Bounds on the spin states of a linear bridge between two e_g² ions

The cluster has five orbitals and six electrons, with model parameters in eV:
- ions A and B: orbitals z² and x²−y² at ε = −1.4, with x²−y² raised by 0.5; U = 4, J = 0.8
- ligand L: orbital z at ε = −4; U = 4
Each atom has Σ εᵢnᵢ + U Σ nᵢ↑nᵢ↓, plus Kanamori's (U − 5J/2)nᵢnⱼ − 2J Sᵢ·Sⱼ + J(c†ᵢ↑c†ᵢ↓cⱼ↓cⱼ↑ + h.c.) for each pair of its orbitals. The hopping −t Σσ (c†ᵢσ cⱼσ + h.c.) has t = 0.8 for A(z²)–L(z) and B(z²)–L(z).

E(S) is this finite model's lowest energy with total spin S, measured from −5.4 eV, the rounded minimum without hopping. Which spin is lowest, and how much of the Hilbert space does a proof need?

Bounds are rounded outwards (lower ones down, upper ones up, after a tiny safety margin that can shift even round values). Unless stated otherwise, differences and percentages come from the printed numbers, and those marked ≤ are rounded up.

Write n(s) for an atom with n electrons and spin s. The atomic multiplets used below are
- A and B: 1(1/2) at −0.9; 2(1) at −0.7; 2(0) at 0.9; 3(1/2) at 4.3
- L: 0(0) at 0; 1(1/2) at −4; 2(0) at −4

Sort the states of spin S into classes by the multiplet on each atom, merging classes that differ by a symmetry of the bond pattern. If a state's parts have lengths xₖ, then ⟨H⟩ ≥ Σ fₖxₖ² − 2Σ τₖₗxₖxₗ, where fₖ is class k's atomic energy and τₖₗ, for l < k, is the norm of the hopping between two classes. So this comparison matrix's lowest eigenvalue bounds E(S) from below. H also conserves the parity of the electron count in each of {A(z²), L(z), B(z²)}, A(x²−y²) and B(x²−y²), so each parity sector can have its own matrix, and E(S) is at least the least of their bounds. Numerically a lowest state lies in (even, odd, odd) for S = 0, 1 and 2. There the matrix has six classes for S = 0, six classes for S = 1 and two classes for S = 2.

class | A L B | f | τ to earlier rows, S = 0 | τ to earlier rows, S = 1 | τ to earlier rows, S = 2 | x² at the bound, S = 0 | true weight
1 | 2(1) 2(0) 2(1) | 0 | – | – | – | 0.947 | 0.947
2 | 2(1) 2(0) 2(0) | 1.6 | no such state | – | no such state | – | –
3 | 2(0) 2(0) 2(0) | 3.2 | – | no such state | no such state | <10⁻⁵ | <10⁻⁵
4 | 3(1/2) 2(0) 1(1/2) | 4.8 | – | – | no such state | 0.002 | 0.002
5 | 3(1/2) 1(1/2) 2(1) | 5 | 1.13 to 1, 0.980 to 4 | 1.13 to 1, 0.800 to 2, 0.980 to 4 | 1.13 to 1 | 0.050 | 0.050
6 | 3(1/2) 1(1/2) 2(0) | 6.6 | 1.13 to 3, 0.566 to 4 | 0.800 to 2, 0.566 to 4 | no such state | 0.00004 | 0.00004
7 | 3(1/2) 0(0) 3(1/2) | 14 | 1.39 to 5, 0.800 to 6 | 1.39 to 5, 0.800 to 6 | no such state | 0.0005 | 0.0005

With their entries unrounded, the matrices' lowest eigenvalues are at least −0.25965, −0.27992 and −0.24409. Next, keep all states below a cut in f. Alone they give an upper bound. Keeping their coupling to the rest, whose own block is replaced by floors from its comparison matrix, gives a lower bound. For S = 0 the cuts keep 1, 2, 21, 34 and 44 of 50 states. The last row is a verified diagonalization, and the others took 0.2 s in all.

method | E(0) | E(1) | E(2)
classes by charge alone | ≥ −0.5127 | ≥ −0.3950 | ≥ −0.2441
classes by multiplet | ≥ −0.2597 | ≥ −0.2800 | ≥ −0.2441
classes by multiplet and parity | ≥ −0.2597 | ≥ −0.2800 | ≥ −0.2441
cut at 1 eV | [−0.260, 0.001] | [−0.280, 0.001] | [−0.245, 0.001]
cut at 3 eV | [−0.260, 0.001] | [−0.280, 0.001] | [−0.245, 0.001]
cut at 6 eV | [−0.2597, −0.2528] | [−0.2547, −0.2499] | [−0.2441, −0.2440]
cut at 10 eV | [−0.2597, −0.2529] | [−0.2546, −0.2499] | [−0.2441, −0.2440]
cut at 16 eV | [−0.2597, −0.2596] | [−0.2546, −0.2545] | [−0.2441, −0.2440]
all states | [−0.25965, −0.25964] | [−0.25454, −0.25453] | [−0.24409, −0.24408]

For S = 0 the multiplet bound in the sector shown is tight to 10⁻⁶ eV before rounding. The ground state is a singlet, and the triplet is 5.10 to 5.12 meV higher. Given its upper bound, the rows down to the cut at 6 eV already exclude the other spins shown. Comparing the bounds by multiplet and parity with each other would wrongly favour S = 1. Successive intervals from S = 0 are in the ratio 1 : 2.05, where a Heisenberg coupling gives 1 : 2 and pure double exchange gives equal ones.

With every hopping scaled, the bound by multiplet and parity and a numerical eigenvector give these brackets.

factor | E(0) | E(1) | E(2) | width/|E(0)|
0.25 | [−0.01602, −0.01601] | [−0.01610, −0.01599] | [−0.01595, −0.01594] | ≤0.07%
0.5 | [−0.06426, −0.06425] | [−0.0656, −0.0639] | [−0.06321, −0.06320] | ≤0.02%
1.5 | [−0.59153, −0.59152] | [−0.686, −0.569] | [−0.52159, −0.52158] | ≤0.01%
2 | [−1.06175, −1.06174] | [−1.302, −1.009] | [−0.87195, −0.87194] | ≤0.01%